One proton and five neutrons in the 0h11/2 shell with a delta force: bounds on the lowest I = 1, T = 2 level

One proton and five neutrons occupy one j = 11/2 orbit, a finite basis of 24 states. In MeV,
H = −2 n₀ − 0.51 n₁ − 0.49 n₂ − 0.21 n₃ − 0.26 n₄ − 0.16 n₅ − 0.16 n₆ − 0.15 n₇ − 0.11 n₈ − 0.18 n₉ − 0.06 n₁₀ − 0.33 n₁₁,
where n_J counts the pairs of angular momentum J = 0, …, 11 (isospin 1 for even J, 0 for odd). The pair energies are those of an attractive contact force whose spin-triplet strength is 0.5 times its singlet strength, scaled and rounded. Bound E, the lowest of the 13 levels with total spin I = 1 and isospin T = 2.

Bounds are rounded outwards (lower ones down, upper ones up), and the certificate's collected terms down. Gaps and percentages come from the printed numbers.

⟨H⟩ depends only on the mean n_J ≥ 0, so minimizing it under any conditions that every state obeys bounds E from below. There are 6·5/2 = 15 pairs, so E ≥ 15·(−2) = −30. Written as a sum over pairs, T² fixes Y = n₀ + n₂ + n₄ + n₆ + n₈ + n₁₀ at T(T + 1)/2 + 3·6·4/8 = 12. Likewise I² fixes X = 2 n₁ + 6 n₂ + 12 n₃ + 20 n₄ + 30 n₅ + 42 n₆ + 56 n₇ + 72 n₈ + 90 n₉ + 110 n₁₀ + 132 n₁₁ at I(I + 1) + 6·4·j(j + 1) = 2 + 858 = 860. These sum rules give −16.81, at n₀ = 428/55, n₁₀ = 232/55 and n₁₁ = 3.

The square of the rank-k multipole operator (k = 2, …, 11) can't be negative. Recoupled into pairs, it is G_k = 6 + 2 Σ R_k(J) n_J ≥ 0, with R_k(J) = −12(−1)^J{11/2 11/2 J; 11/2 11/2 k} (a 6j symbol). The isovector one (k ≥ 1) is G′_k = 18 + 2 (Σ_(J even) − 3 Σ_(J odd)) R_k(J) n_J ≥ 0. The SO(5) quasi-spin Casimir gives n₀ = [(6 − v)(24 − v)/4 + t(t + 1) − 6]/12 at seniority v and reduced isospin t. State counting allows (v, t) = (2, 0), (4, 1) and (6, 2), with n₀ = 4/3, 1/2 and 0, so n₀ ≤ 4/3.

Of these 22 inequalities the minimum violates nine. Each step imposes the violated one that raises the bound most. Only the closest runners-up are named, and bounds come from the unrounded minima.
1. Imposing n₀ ≤ 4/3 gives E ≥ −7.23, at n₀ = 4/3, n₂ = 266/39, n₁₀ = 50/13 and n₁₁ = 3. In its place, G₅ (which was −12) would give −11.39, G₇ (which was −10) would give −11.75 and G₉ (which was −9.6) would give −11.82.
2. G₁₁ = 6 − (1352078 n₀ − 1144066 n₁ + 817190 n₂ − 490314 n₃ + 245157 n₄ − 100947 n₅ + 33649 n₆ − 8855 n₇ + 1771 n₈ − 253 n₉ + 23 n₁₀ − n₁₁)/676039 is −4.91 there. Imposing G₁₁ ≥ 0 gives E ≥ −6.69, at n₀ = 4/3, n₁ ≈ 1.53, n₂ ≈ 4.90, n₁₀ ≈ 5.76 and n₁₁ ≈ 1.47. In its place, G₃ (which was −5.1) would give −6.75, G′₁ (which was −8.3) would give −7.03 and G′₃ (which was −1.8) would give −7.15.
3. G₃ = 6 − (6006 n₀ + 4998 n₁ + 3198 n₂ + 1006 n₃ − 1058 n₄ − 2450 n₅ − 2730 n₆ − 1722 n₇ + 294 n₈ + 2358 n₉ + 2574 n₁₀ − 2178 n₁₁)/3003 is −8.3 there. Imposing G₃ ≥ 0 gives E ≥ −6.34, at n₀ = 4/3, n₁ ≈ 0.730, n₂ ≈ 3.64, n₆ ≈ 3.47, n₁₀ ≈ 3.56 and n₁₁ ≈ 2.27. In its place, G₅ (which was −2.0) would give −6.58.
4. G₅ = 6 − (14586 n₀ + 8466 n₁ − 102 n₂ − 5950 n₃ − 5695 n₄ − 307 n₅ + 4953 n₆ + 4269 n₇ − 2445 n₈ − 5625 n₉ + 4851 n₁₀ − 1089 n₁₁)/7293 is −1.85 there. Imposing G₅ ≥ 0 gives E ≥ −6.32, at n₀ = 4/3, n₁ ≈ 0.679, n₂ ≈ 3.60, n₆ ≈ 2.63, n₈ ≈ 1.80, n₁₀ ≈ 2.65 and n₁₁ ≈ 2.32.
Now all 22 hold. For a certificate, subtract the conditions with rounded multipliers, collect terms, and give all 15 pairs the lowest coefficient:
H ≥ H − 1.318 (4/3 − n₀) − 0.1465 G₁₁ − 0.04094 G₃ − 0.01142 G₅ − 0.3974 (Y − 12) − 0.002424 (X − 860)
≥ 3.9029 − 0.6817 n₀ − 0.6814 n₁ − 0.6815 n₂ − 0.3410 n₃ − 0.6761 n₄ − 0.2885 n₅ − 0.6814 n₆ − 0.3045 n₇ − 0.6814 n₈ − 0.3749 n₉ − 0.6814 n₁₀ − 0.6814 n₁₁
≥ 3.9029 − 15·0.6817 ≥ −6.33. The unrounded certificate, which isn't printed, proves the stronger −6.32.
Leaving out one group at a time, the linear program falls to −7.74 without seniority and to −7.03 without the odd-rank G_k, and can spare the G′_k or the even-rank G_k.

Trial states in this sector bound E from above. One of greatest G₂, with n_J ≈ 0.61, 0.41, 1.99, 0.32, 2.20, 0.48, 1.99, 0.30, 1.44, 0.72, 3.78, 0.76, gives E ≤ −4.24. The best I = 1, T = 2 vector in 515 determinants (50 ms), with n_J ≈ 1.31, 0.86, 0.75, 0.34, 1.33, 0.49, 2.04, 0.57, 2.85, 0.52, 3.73, 0.22, gives E ≤ −5.03. The best vector's excess of 1.30 MeV over −6.33 comes from the certificate's terms (multiplier times value in the unrounded state), led by 0.1465·3.66 for G₁₁ (41%), 0.3772·0.571 for n₇ (17%), 0.3932·0.493 for n₅ (15%), 0.3068·0.517 for n₉ (12%) and 0.3407·0.343 for n₃ (9%).

For O of the form a†a†a† (T1) or a†a†a (T2), the three-body terms of O†O + OO† ≥ 0 cancel, which leaves 61 matrix conditions on the n_J, of size ≤ 12. Step 4 violates 13, above all T2 at rank 5/2 and isospin 1/2. That one implies −51 n₀ − 34 n₁ − 18 n₂ + 38 n₃ + 82 n₄ + 29 n₅ + 2 n₆ + 9 n₇ + 27 n₈ + 30 n₉ − 21 n₁₀ + 28 n₁₁ ≥ 0, where step 4 has −93, and this cut alone gives −6.31. With all 61, a minimum (uncertified) has n_J ≈ 1.33, 0.84, 2.37, 0.11, 1.65, 0.00, 1.78, 0.00, 1.85, 0.00, 3.01, 2.05.
conditions | E ≥ | gap | time
sum rules | −16.81 | 545% | <1 ms
linear program | −6.32 | 60% | 2 ms
+ T1 | −6.32 | 60% | 30 ms
+ T2 | −6.06 | 48% | 0.1 s
Gaps to the upper bound are shares of the 2.16 MeV of binding below −2.87, the mean energy of all T = 2 states. So −6.06 ≤ E ≤ −5.03 MeV, with the lower bound from the T2 row, whose own certificate isn't printed.

Nearby spins have these numbers of levels, two lower bounds and upper bound.
I | levels | linear program | + T1, T2 | E ≤
0 | 2 | −5.67 | −5.35 | −4.26
1 | 13 | −6.32 | −6.06 | −5.03
2 | 18 | −6.53 | −6.28 | −5.45
3 | 26 | −6.30 | −6.03 | −5.05
4 | 29 | −6.50 | −6.25 | −5.37
5 | 36 | −6.26 | −5.98 | −5.06
6 | 35 | −6.45 | −6.19 | −5.33
7 | 39 | −6.19 | −5.91 | −5.05
The lowest T = 2 level lies at or below −5.45. Run on all 24 possible spins, listed or not, the linear program leaves I ≤ 11 for it, the least bound among the rest being −5.28 at I = 12. Adding T1 and T2 leaves 1 ≤ I ≤ 11, the least bound among the rest being −5.35 at I = 0.